The vertical singlet–triplet gap of HOP, by partitioning

HOP lies in the yz plane, with z pointing from O to P and H on the +y side. It has O–H = 0.97 Å, O–P = 1.66 Å and ∠HOP = 114°. Ĥ is the Coulomb Hamiltonian of 12 electrons (12 more are frozen) in 9 orbitals: 6a′² 7a′² 8a′² 2a″² 9a′² 10a′¹ 3a″¹ of Hartree–Fock (ROHF) in cc-pVDZ, and the 2 virtual combinations closest to the STO-3G space. Its rounded integrals define a finite-basis problem, not the continuum one. Energies are in mEh, with totals counted from E(ROHF) = −416.158 Eh. The spin-averaged Fock levels are 6a′ −1361 (76% on O), 7a′ −789, 8a′ −632 (65% on O), 2a″ −546 (92% on O), 9a′ −509 (54% on P), 10a′ −137 (96% on P), 3a″ −122 (92% on P), 11a′ 376 (64% on P) and 12a′ 571 (55% on H). Percentages are uncertified weights of orbitals on atoms and, below, of vectors in excitations i → a of the ROHF determinant (only the largest are listed). The active orbitals are then relaxed to minimize the mean energy of the two states below (CASSCF), and keep their names.

Bound G = E(triplet) − E(singlet) between the lowest states of each spin in these orbitals (labels in Cs), from growing sets of perturbatively selected configurations. Bounds are rounded outwards. Widths are taken from the printed bounds; other table entries, intermediate steps and diagnostics use unrounded values.

As an exception, the bounds on G come from the printed bounds on the two energies. The Ritz bound U is rounded up.

Each set starts from the heaviest configuration in its spin's lowest state, as found by an untimed diagonalization. The kept configurations give a Ritz bound U, with residual r. Replacing Ĥ's block among the others by anything smaller gives a lower bound, as a small Schur complement. Two choices are a flat floor q, and a scaled diagonal U + κ(D − U), with D each configuration's mean energy. The best q and κ are found from that whole block, and proved by Cholesky factorizations. For small r, the scaled bound is usually about U − e₂/κ, where e₂ = Σr²/(D − U) is the second-order correction.

The singlet (1316 ¹A′ states) starts from 3a″ → 10a′. Left outside is a state that is 94% 10a′ → 3a″, too low for a useful κ. With a residual norm of 402.44 and q = 14, the flat bound is 33.68 − √(19.68² + 402.44²) ≈ −369.3.
kept | ms | U | ‖r‖ | q | flat bound | e₂ | κ | scaled bound | state that limits κ
1 | 400 | 53.4 | 402 | 14 | −369.3 | – | – | – | 94% 10a′ → 3a″
6 | 920 | 30.9 | 375 | 230 | −287.2 | 70.7 | 0.45 | −116.9 | 67% 9a′ → 3a″
24 | 950 | −5.7 | 252 | 230 | −237.8 | 30.3 | 0.48 | −67.8 | 64% 9a′ → 3a″
87 | 850 | −29.7 | 121 | 243 | −175.2 | 5.09 | 0.54 | −42.8 | 69% 9a′ → 3a″
243 | 1100 | −33.4 | 69.7 | 530 | −44.2 | 1.52 | 0.67 | −36.0 | 23% 7a′ → 3a″
592 | 2000 | −34.85 | 26.6 | 569 | −36.30 | 0.190 | 0.69 | −35.15 | 25% 9a′ 10a′ 3a″ → 11a′ 12a′²
With 243 kept, the scaled bound is 0.96 under the uncertified −35.043, and the flat one 9.2. Plain U − e₂ is no bound: with 87 kept it gives −34.79, above that −35.043.

The triplet (1722 ³A″ states) starts from ROHF's occupations. Its largest second-order terms are 6.04 (9a′² → 11a′²), 5.75 (7a′ 9a′ → 11a′ 12a′) and 4.93 (2a″ 9a′ → 3a″ 11a′). With a residual norm of 379.29 and q = 149, the flat bound is 76.60 − √(72.40² + 379.29²) ≈ −309.6.
kept | ms | U | ‖r‖ | q | flat bound | e₂ | κ | scaled bound | state that limits κ
1 | 2400 | 4.2 | 379 | 149 | −309.6 | 76.2 | 0.42 | −146.1 | 74% 9a′ → 10a′
14 | 2100 | −9.9 | 340 | 150 | −282.5 | 58.0 | 0.44 | −125.5 | 75% 9a′ → 10a′
30 | 2000 | −22.7 | 299 | 150 | −259.9 | 43.7 | 0.45 | −113.3 | 72% 9a′ → 10a′
106 | 1800 | −52.9 | 138 | 157 | −245.2 | 8.94 | 0.50 | −71.1 | 66% 9a′ → 10a′
305 | 1900 | −60.6 | 63.9 | 465 | −71.8 | 1.25 | 0.64 | −62.8 | 31% 7a′ 2a″ → 10a′ 3a″
775 | 3700 | −61.64 | 24.0 | 492 | −62.85 | 0.172 | 0.71 | −61.90 | 46% 6a′ 2a″ → 10a′ 3a″
With 305 kept, the scaled bound is 0.99 under the uncertified −61.811, and the flat one 10. Ignoring the signs outside the kept 305, as Gershgorin's discs do, would cut κ from 0.64 to −0.41.

Factorizations show that no other symmetry of either spin in this space falls below its bound. Row by row, with the better lower bound, G lies in [−199.5, 373.5], [−156.4, 107.0], [−107.6, 45.1], [−41.4, −10.1], [−29.4, −24.6] and [−27.05, −26.49]. The last is [−0.737, −0.720] eV, with a width of 2.1% of the uncertified |G| = 26.77 mEh. In this space the triplet is lower, as row 4 is the first to show.

Varying ∠HOP, with new orbitals and about 45% kept:
∠HOP | singlet | energy | triplet | energy | G
90° | ¹A′, 89% 3a″ → 10a′ | [−27.61, −27.24] | ³A″, 96% ROHF's occupations | [−53.30, −53.05] | [−26.06, −25.44]
114° | ¹A′, 89% 3a″ → 10a′ | [−35.15, −34.85] | ³A″, 96% ROHF's occupations | [−61.90, −61.64] | [−27.05, −26.49]
130° | ¹A′, 88% 3a″ → 10a′ | [−27.02, −26.71] | ³A″, 96% ROHF's occupations | [−56.54, −56.32] | [−29.83, −29.30]
150° | ¹A′, 82% 3a″ → 10a′ | [−8.74, −8.46] | ³A″, 96% ROHF's occupations | [−43.81, −43.62] | [−35.35, −34.88]
170° | ¹A′, 63% 3a″ → 10a′ | [7.28, 7.46] | ³A″, 96% ROHF's occupations | [−31.66, −31.52] | [−39.12, −38.80]

So G falls at each step from 90° to 170°.